Effective mass along ∇z from the ground state's density, in a tetragonal lattice with space group P4cc

In the infinite continuum, H = −∇² + (∇²√ρ)/√ρ has ground state √ρ, where

ρ = 1 + 0.08 C₁ − 0.1 C₂ + 0.5 C₃
C₁ = cos x + cos y
C₂ = sin 2z
C₃ = sin 2x sin y cos z − sin x sin 2y cos z

The coordinates are the phases of the reciprocal basis vectors, in which ∇² = ∂x² + ∂y² + 0.75∂z². For small k along ∇z the lowest band is φ|k|². Bound φ = m/m*, which is also a mean-field condensate's superfluid fraction at this density.

Bounds are rounded outwards (lower ones down, upper ones up). Percentages come from the printed numbers.

For periodic u, the state √ρ exp(iκ(z + u)) has energy κ²J, where J = ⟨ρ|∇(z + u)|²⟩ is a mean over the cell. The best u is exact to order κ², so φ = min J/0.75. Subdividing the cell proves 0.2 ≤ ρ ≤ 1.8, so φ ≥ 0.2. By Cauchy–Schwarz, any conserved current also gives a lower bound. A uniform one gives φ ≥ 1/⟨1/ρ⟩ ≥ 0.90, and straight streamlines (Leggett) the mean of each line's harmonic mean, φ ≥ 0.92. At fixed z, ρ averages to 1 − 0.1 sin 2z, so the best u(z) gives the harmonic mean of that, φ ≤ 0.995.

Any u has a residual r = ∇·ρ∇(z + u), and correcting it would lower J by exactly ⟨r (−∇·ρ∇)⁻¹ r⟩. Replacing ρ there by its extremes puts the minimum between J − R/0.2 and J − R/1.8, where R = ⟨r (−∇²)⁻¹ r⟩. These 14 waves are needed, with −∇²f = tf:

wave | t | mean square
f₁ = cos 2z | 3 | 1/2
f₂ = sin 2x sin y sin z − sin x sin 2y sin z | 5.75 | 1/4
f₃ = sin 2z | 3 | 1/2
f₄ = cos x cos 2z + cos y cos 2z | 4 | 1/2
f₅ = cos x cos y sin 2z | 5 | 1/8
f₆ = sin 2x sin y cos z − sin x sin 2y cos z | 5.75 | 1/4
f₇ = cos 2x sin 2z + cos 2y sin 2z | 7 | 1/2
f₈ = sin 3x sin y sin z − sin x sin 3y sin z | 10.75 | 1/4
f₉ = sin 2x sin y cos 3z − sin x sin 2y cos 3z | 11.75 | 1/4
f₁₀ = sin 4z | 12 | 1/2
f₁₁ = cos 3x cos y sin 2z + cos x cos 3y sin 2z | 13 | 1/4
f₁₂ = cos 4x sin 2z + cos 4y sin 2z | 19 | 1/2
f₁₃ = cos 3x cos 3y sin 2z | 21 | 1/8
f₁₄ = cos 4x cos 2y sin 2z + cos 2x cos 4y sin 2z | 23 | 1/4

∇z·∇C₁ = 0, ∇z·∇C₂ = 1.5 f₁ and ∇z·∇C₃ = −0.75 f₂. So u = 0 has r = −0.15 f₁ − 0.375 f₂ and R = 0.15²×(1/2)/3 + 0.375²×(1/4)/5.75 ≈ 0.009864, giving 0.934 ≤ φ ≤ 0.993. Next vary u in f₁ and f₂.

−∇·(C₁∇f₁) = 3 f₄
−∇·(C₂∇f₁) = 3 f₁₀
−∇·(C₃∇f₁) = (3/4) f₆ + (9/4) f₉
−∇·(C₁∇f₂) = (31/8) f₈
−∇·(C₂∇f₂) = (17/8) f₆ − (29/8) f₉
−∇·(C₃∇f₂) = (3/8) f₃ − (5/8) f₅ − (7/16) f₇ + (13/8) f₁₁ − (19/16) f₁₂ − (21/8) f₁₃ + (23/16) f₁₄

With coefficients c₁ and c₂, J = 0.75 + 0.15 c₁ + 0.1875 c₂ + 1.5 c₁² + 1.4375 c₂². Near its minimum, u = −0.05 f₁ − 0.065 f₂ has J ≈ 0.740136 and
r = −0.00125 f₂ + 0.0121875 f₃ + 0.012 f₄ − 0.0203125 f₅ + 0.0049375 f₆ − 0.01421875 f₇ + 0.02015 f₈ + 0.0798125 f₉ − 0.015 f₁₀ + 0.0528125 f₁₁ − 0.03859375 f₁₂ − 0.0853125 f₁₃ + 0.04671875 f₁₄.
Then R ≈ 0.000383 (its largest parts being 35% from f₉, 14% from f₁₁ and 11% from f₁₃), so 0.9842 ≤ φ ≤ 0.9866. The best u has the symmetry of ∇z·∇ρ, and all such waves up to a cutoff give:

symmetrized waves in u | J/0.75 ≤ | φ ≥ | φ ≤ | width/(1 − φ) | time
12 with t ≤ 5.75 | 0.9868 | 0.9845 | 0.9866 | 15% | 2 ms
29 with t ≤ 12 | 0.9866 | 0.9853 | 0.9864 | 8.0% | 1 ms
66 with t ≤ 21 | 0.98632 | 0.98600 | 0.98629 | 2.1% | 2 ms
148 with t ≤ 37.75 | 0.986251 | 0.986214 | 0.986247 | 0.24% | 3 ms
327 with t ≤ 65 | 0.9862415 | 0.9862377 | 0.9862411 | 0.025% | 8 ms
455 with t ≤ 81.75 | 0.9862408 | 0.9862394 | 0.9862407 | 0.0094% | 12 ms

So 1.0139512 ≤ m*/m ≤ 1.0139526. Second order in ρ − 1 gives 1 − 0.009864/0.75, which is provably too high, by about 4.4% of 1 − φ. Along ∇x, φ lies in [0.9673, 0.9675], so that direction is heavier.

Changing the modulation gives:

ρ | second order | certified φ
1 + 0.04 C₁ − 0.05 C₂ + 0.25 C₃ | 0.9967 | [0.9966, 0.9967]
1 − 0.1 C₂ + 0.5 C₃ | 0.9868 | [0.9862, 0.9863]
1 + 0.08 C₁ + 0.5 C₃ | 0.9918 | [0.9915, 0.9916]
1 + 0.08 C₁ − 0.1 C₂ | 0.9950 | [0.9949, 0.9950]